Orientation of trichlorosilane in 40 kV/cm and 20 GW/cm²

Treat trichlorosilane (SMILES Cl[SiH](Cl)Cl) as a rigid symmetric top with B = 2.386 GHz. A static field of 40 kV/cm acts on its dipole of 0.97 D, and a nonresonant laser of 20 GW/cm², polarized along that field, acts on its polarizability anisotropy of −2.2 Å³ (B3LYP/def2-SVPD). The coupling is 0.5034 GHz per D·kV/cm and 0.3163 GHz per Å³·GW/cm². In units of B, rounded, with constants dropped and nuclear spin ignored,

H = J² − 8.19 cos θ + 5.83 cos²θ,

where θ is the angle between axis and field. The angular momentum J has projection M = 2 on the field and K = −2 on the axis. Bound the lowest energy E in this sector, and its ⟨cos θ⟩. All claims are about this model, not about experiment.

Bounds, including derived ones and the tabulated min U and max U, are rounded outwards (lower ones down, upper ones up). Slacks come from the printed numbers.

Put c = cos θ and write the state's θ dependence as (1 − c)²f(c). Then H takes f to −(1 − c²)f″ + (4 + 6c)f′ + (6 − 8.19c + 5.83c²)f. Dropping the derivatives gives E ≥ 3.12, from c = 0.702. The field-free state f = 1 has ⟨c⟩ = −2/3 and ⟨c²⟩ = 11/21, so E ≤ 14.514.

For f = exp(∫W dc) the local energy is

U = 6 − 8.19c + 5.83c² + (4 + 6c)W − (1 − c²)(W′ + W²),

and Barta's inequalities put E between its least and greatest values on [−1, 1]. The least is concave in W, so finding a good polynomial W is a convex problem.

W = 1.7 gives U = 9.91 + 2.01c + 8.72c², with minimum 9.79 at c = −0.12.

W = 1.64 − 0.93c gives U = 10.8004 + 0.9804c + 1.1447c² − 3.0504c³ + 0.8649c⁴, with minima 10.675 at c = −0.22 and 10.740 at c = 1.

W = 1.649 − 1.16c + 0.53c² gives U ≈ 11.0368 − 0.1703c − 0.5443c² + 1.6439c³ + 2.8126c⁴ − 1.2296c⁵ + 0.2809c⁶, with minima 10.994 at c = −0.45 and 10.996 at c = 0.24.

In the table, Ritz's upper bound uses a polynomial f of one degree more than W. Degree 25 gives E ≤ 11.09589014, which is 3.42 below the field-free state's energy. Slack is the distance from min U up to that bound, relative to 3.42. The moments are those of the dual optimum, an uncertified distribution on the lowest points of U.

degree of W | min U | slack | max U | Ritz | ⟨c⟩ | ⟨c²⟩ | time
0 | 9.7 | 41% | 20.7 | 11.50 | −0.111 | 0.012 | 30 ms
1 | 10.67 | 12% | 14.9 | 11.0985 | −0.126 | 0.115 | 40 ms
2 | 10.99 | 3.1% | 13.9 | 11.09679 | −0.136 | 0.135 | 60 ms
3 | 11.041 | 1.6% | 12.9 | 11.095911 | −0.137 | 0.139 | 100 ms
5 | 11.085 | 0.32% | 11.78 | 11.09589015 | −0.138 | 0.143 | 200 ms
7 | 11.0936 | 0.067% | 11.34 | 11.09589014 | −0.138 | 0.144 | 200 ms
10 | 11.09570 | 0.0056% | 11.64 | 11.09589014 | −0.139 | 0.145 | 300 ms

The state of degree 25 has ⟨c⟩ = −0.139 and ⟨c²⟩ = 0.145. Altogether 11.09570 ≤ E ≤ 11.09589014, or about 26.47 GHz for trichlorosilane. Ritz's bound is at least as close as Barta's in every row. The constant W = 8.19/6 would make U flat, and the bound exact, if the cos²θ coupling were W² ≈ 1.86 in place of −5.83.

E is concave in the coupling x = 8.19 of cos θ, with slope −⟨cos θ⟩. Lower bounds on either side (each from its own W), with the Ritz bound at x (rounded up), therefore enclose the slope. W of degree 0 gives E ≥ 6.8 at x = −1.81 and E ≥ 9.5 at 18.19, so (6.8 − 11.1)/10 ≤ ⟨cos θ⟩ ≤ (11.1 − 9.5)/10, or −0.43 ≤ ⟨cos θ⟩ ≤ 0.16. W of degree 1 gives E ≥ 10.1 at x = 5.19 and E ≥ 10.9 at 11.19, so (10.1 − 11.1)/3 ≤ ⟨cos θ⟩ ≤ (11.1 − 10.9)/3, or −0.34 ≤ ⟨cos θ⟩ ≤ 0.07. W of degree 10 gives E ≥ 11.08165 at x = 8.09 and E ≥ 11.10937 at 8.29, so (11.08165 − 11.0959)/0.1 ≤ ⟨cos θ⟩ ≤ (11.0959 − 11.10937)/0.1, or −0.1425 ≤ ⟨cos θ⟩ ≤ −0.1347. The mean dipole of trichlorosilane along the field is between −0.1383 and −0.1306 D.

Gaps and ratios use the printed bounds unless stated. Intermediate decimals and uncertified values are each rounded from full precision. The final lower bound is the table's at degree 10.